Free energy of a mixed-spin Heisenberg cluster of five sites

Quantum spins a, c, d, e of size 2 and b of size 5/2 have H = ΣJ S·S′ = a·b + b·c + b·d + b·e + 3 (c·d + c·e). With ħ and Boltzmann's constant 1, bound F = −T ln Z at T = 10.

Bounds are rounded outwards (lower ones down, upper ones up), and the gaps between them come from the printed numbers.

There are 5⁴ × 6 = 3750 states. With X = S(S + 1) = 6 and 35/4, the means mₙ of Hⁿ over them are m₁ = 0, m₂ = ΣJ²XX′/3 = (4×6×(35/4) + 2×9×6²)/3 = 286 and, with two triangles, bcd and bce, m₃ = (2/3)ΣΠ(JX) − ΣJ³XX′/6 = (2/3)(2×945) − 2154/6 = 901. Exact integer traces give the next ones as 2180499/10, 7290221/4, 9561593267/40, 262131200289/80.

Adding angular momenta, b·(a + c + d + e) ≥ −45/2 and 3 c·(d + e) ≥ −30, so H ≥ −105/2. Parallel spins give the ceiling 44.

Z/3750 is the mean over the spectrum of φ(x) = exp(−(1/10)x), whose derivatives alternate in sign. A Gauss, Radau or Lobatto rule replaces the spectrum by a few weighted nodes with the same first K moments. It fixes none, one or both of those two ends as nodes, and the others are the roots of an orthogonal polynomial. By Hermite's remainder it overestimates Z if it has a node at −105/2, and otherwise underestimates it.
K = 2: Radau gives 0.09401 φ(−105/2) + 0.9060 φ(572/105) ≈ 17.915 + 0.525, so F ≥ −111.441.
   Radau gives (88/101) φ(−13/2) + (13/101) φ(44) ≈ 1.6690 + 0.0016, so F ≤ −87.426.
K = 3: Lobatto gives 0.043519 φ(−105/2) + 0.87193 φ(−833/506) + 0.08455 φ(44) ≈ 8.2933 + 1.0280 + 0.0010, so F ≥ −104.620.
   Gauss, from the roots of 286x² − 901x − 81796, gives 0.54637 φ(−15.410) + 0.45363 φ(18.560) ≈ 2.551 + 0.071, so F ≤ −91.934.
K = 4: Radau, from the roots of x² − 12.4424x − 235.380, gives 0.015948 φ(−105/2) + 0.651633 φ(−10.3343) + 0.3324 φ(22.78) ≈ 3.039 + 1.832 + 0.034, so F ≥ −98.198.
   Radau, from the roots of 270160x² + 2817826x − 53417751, gives 0.371965 φ(−20.2126) + 0.5879 φ(9.782) + 0.04018 φ(44) ≈ 2.8075 + 0.2210 + 0.0005, so F ≤ −93.377.
K = 5: Lobatto, from the roots of x² + 2.0459x − 211.53, gives 0.007613 φ(−105/2) + 0.47985 φ(−15.603) + 0.4817 φ(13.56) + 0.03082 φ(44) ≈ 1.451 + 2.284 + 0.124 + 0.0004, so F ≥ −95.801.
   Gauss, from the roots of x³ − 6.580x² − 741.7x + 981.0, gives 0.22630 φ(−24.852) + 0.6137 φ(1.310) + 0.1600 φ(30.12) ≈ 2.7164 + 0.5383 + 0.0079, so F ≤ −94.120.
K = 6: Radau, from the roots of x³ − 17.221x² − 609.29x + 3485.5, gives 0.003437 φ(−105/2) + 0.3196 φ(−20.59) + 0.5586 φ(5.189) + 0.1184 φ(32.62) ≈ 0.655 + 2.505 + 0.332 + 0.005, so F ≥ −94.815.
   Radau, from the roots of x³ + 11.81x² − 549.9x − 2655, gives 0.1472 φ(−28.04) + 0.5550 φ(−4.554) + 0.2778 φ(20.79) + 0.01999 φ(44) ≈ 2.4304 + 0.8751 + 0.0347 + 0.0002, so F ≤ −94.356.

Twenty traces took 8 s. Gaps are relative to −T ln 3750 − F, which is 12.2 at the last row's midpoint, and K = 11 is skipped.
K | F ≥ | F ≤ | gap
6 | −94.815 | −94.356 | 3.8%
7 | −94.555 | −94.437 | 0.97%
8 | −94.487 | −94.459 | 0.23%
9 | −94.4710 | −94.4653 | 0.047%
10 | −94.4678 | −94.4666 | 0.0098%
12 | −94.466980 | −94.466946 | 0.00028%
13 | −94.4669591 | −94.4669541 | 4.1×10⁻⁵%
For the lower bound at K = 6, the bond-by-bond floor −64 gives −95.095, and the floor −42.51 from a certified diagonalization gives −94.639.

The susceptibility has χT = tr M²e^(−H/T)/Z, with M = ΣSᶻ. The same rules bound that trace, on the spectrum weighted by M², and it is divided by the opposite bound on Z. The mean of M² over all states is ΣX/3 = 131/12, that of M²H is (2/9)ΣJXX′ = 284/3, and higher powers of H give 24929/6, 5449207/60, 94625369/24, 28391563471/240. With K = 12:
T | F ≥ | F ≤ | χT ≥ | χT ≤
40 | −332.647 | −332.646 | 8.865 | 8.866
20 | −171.259 | −171.258 | 7.374 | 7.375
10 | −94.467 | −94.466 | 5.501 | 5.502
5 | −61.10 | −61.07 | 3.64 | 3.69
5/2 | −50.15 | −48.35 | 1.03 | 6.41